Local energies for hard-core bosons on a tree of six sites

The bonds ⟨ij⟩ are 1–2, 2–3, 3–4, 3–5, 5–6. N bosons, at most one to a site, have H = Σ [V nᵢnⱼ − t(bᵢ†bⱼ + bⱼ†bᵢ)]. Enclose the lowest eigenvalue E₀ for
  (a) N = 3; t = 1; V = −1
  (b) N = 3; t = 1; V = 3

Bounds are rounded outwards (lower ones down, upper ones up). Percentages come from the rounded numbers as printed.

(a) No off-diagonal element is positive, so by Perron–Frobenius some ground state is nonnegative and has every symmetry. Up to the site permutation (1 6)(2 5), the amplitudes (with their weights) are ψ₁ on 111000 (2), ψ₂ on 110100 (2), ψ₃ on 110010 (2), ψ₄ on 110001 (2), ψ₅ on 101100 (2), ψ₆ on 101010 (2), ψ₇ on 101001 (1), ψ₈ on 100110 (2), ψ₉ on 100101 (1), ψ₁₀ on 011100 (2), ψ₁₁ on 011010 (1), ψ₁₂ on 010110 (1). The weight w counts the configurations that share an amplitude. H is symmetric for the squared norm Σ wψ², and ⟨H⟩ = Σ wψ(Hψ)/Σ wψ². On the amplitudes, H acts as
  (Hψ)₁ = −2ψ₁ − ψ₂ − ψ₃
  (Hψ)₂ = −ψ₁ − ψ₂ − ψ₅
  (Hψ)₃ = −ψ₁ − ψ₃ − ψ₄ − ψ₆
  (Hψ)₄ = −ψ₃ − ψ₄ − ψ₇
  (Hψ)₅ = −ψ₂ − ψ₅ − ψ₈ − ψ₁₀
  (Hψ)₆ = −ψ₃ − ψ₆ − ψ₇ − ψ₈ − ψ₁₁
  (Hψ)₇ = −2ψ₄ − 2ψ₆ − ψ₉
  (Hψ)₈ = −ψ₅ − ψ₆ − ψ₉ − ψ₁₂
  (Hψ)₉ = −ψ₇ − 2ψ₈
  (Hψ)₁₀ = −ψ₅ − 2ψ₁₀ − ψ₁₂
  (Hψ)₁₁ = −2ψ₆ − 2ψ₁₁ − ψ₁₂
  (Hψ)₁₂ = −2ψ₈ − 2ψ₁₀ − ψ₁₁
The row sums are −4, −3, −4, −3, −4, −5, −5, −4, −3, −4, −5, −5, so E₀ ≥ −5 (Gershgorin).

For any positive ψ, the lowest level is a weighted average of the entry-by-entry ratios Hψ/ψ, as the overlap of ψ with that nonnegative ground state shows. So the least ratio is a lower bound (Barta), while ⟨H⟩ is an upper bound. ψ = (2, 2, 3, 2, 3, 5, 4, 4, 3, 4, 6, 5) gives Hψ = (−9, −7, −12, −9, −13, −22, −17, −16, −12, −16, −27, −22), with ratios of about −4.5, −3.5, −4, −4.5, −4.33, −4.4, −4.25, −4, −4, −4, −4.5, −4.4. The least gives E₀ ≥ −9/2 = −4.5, and ⟨H⟩ = (−36 − 28 − 72 − 36 − 78 − 220 − 68 − 128 − 36 − 128 − 162 − 110)/(8 + 8 + 18 + 8 + 18 + 50 + 16 + 32 + 9 + 32 + 36 + 25) = −551/130 ≤ −4.2384.

ψ = (4, 3, 6, 5, 6, 11, 9, 8, 6, 8, 14, 11) gives Hψ = (−17, −13, −26, −20, −25, −48, −38, −34, −25, −33, −61, −46), with ratios of about −4.25, −4.33, −4.33, −4, −4.17, −4.36, −4.22, −4.25, −4.17, −4.125, −4.36, −4.18. The least gives E₀ ≥ −48/11 ≥ −4.3637, and ⟨H⟩ = (−136 − 78 − 312 − 200 − 300 − 1056 − 342 − 544 − 150 − 528 − 854 − 506)/(32 + 18 + 72 + 50 + 72 + 242 + 81 + 128 + 36 + 128 + 196 + 121) = −2503/588 ≤ −4.2568.

Hence −4.3637 ≤ E₀ ≤ −4.2568, a gap of 4.7% of the trial energy's depth below the best unsymmetrized configuration (at −2). Numerically (uncertified) E₀ ≈ −4.2628, so the lower bound has 94% of the slack.

(b) Now
  (Hψ)₁ = 6ψ₁ − ψ₂ − ψ₃
  (Hψ)₂ = −ψ₁ + 3ψ₂ − ψ₅
  (Hψ)₃ = −ψ₁ + 3ψ₃ − ψ₄ − ψ₆
  (Hψ)₄ = −ψ₃ + 3ψ₄ − ψ₇
  (Hψ)₅ = −ψ₂ + 3ψ₅ − ψ₈ − ψ₁₀
  (Hψ)₆ = −ψ₃ + 3ψ₆ − ψ₇ − ψ₈ − ψ₁₁
  (Hψ)₇ = −2ψ₄ − 2ψ₆ − ψ₉
  (Hψ)₈ = −ψ₅ − ψ₆ − ψ₉ − ψ₁₂
  (Hψ)₉ = −ψ₇ − 2ψ₈
  (Hψ)₁₀ = −ψ₅ + 6ψ₁₀ − ψ₁₂
  (Hψ)₁₁ = −2ψ₆ + 6ψ₁₁ − ψ₁₂
  (Hψ)₁₂ = −2ψ₈ − 2ψ₁₀ − ψ₁₁
The row sums are 4, 1, 0, 1, 0, −1, −5, −4, −3, 4, 3, −5, so E₀ ≥ −5.

ψ = (1, 1, 1, 1, 1, 2, 3, 3, 3, 1, 1, 3) gives Hψ = (4, 1, −1, −1, −2, −2, −9, −9, −9, 2, −1, −9), with ratios 4, 1, −1, −1, −2, −1, −3, −3, −3, 2, −1, −3. The least gives E₀ ≥ −3, and ⟨H⟩ = (8 + 2 − 2 − 2 − 4 − 8 − 27 − 54 − 27 + 4 − 1 − 27)/(2 + 2 + 2 + 2 + 2 + 8 + 9 + 18 + 9 + 2 + 1 + 9) = −23/11 ≤ −2.0909.

ψ = (1, 1, 2, 3, 4, 7, 15, 18, 19, 3, 4, 18) gives Hψ = (3, −2, −5, −8, −10, −18, −39, −48, −51, −4, −8, −46), with ratios of about 3, −2, −2.5, −2.67, −2.5, −2.57, −2.6, −2.67, −2.68, −1.33, −2, −2.56. The least gives E₀ ≥ −51/19 ≥ −2.6843, and ⟨H⟩ = (6 − 4 − 20 − 48 − 80 − 252 − 585 − 1728 − 969 − 24 − 32 − 828)/(2 + 2 + 8 + 18 + 32 + 98 + 225 + 648 + 361 + 18 + 16 + 324) = −1141/438 ≤ −2.6050.

Hence −2.6843 ≤ E₀ ≤ −2.6050, a gap of 3.0% of the trial energy's depth below the best unsymmetrized configuration (at 0). Numerically E₀ ≈ −2.6142, so the lower bound has 88% of the slack.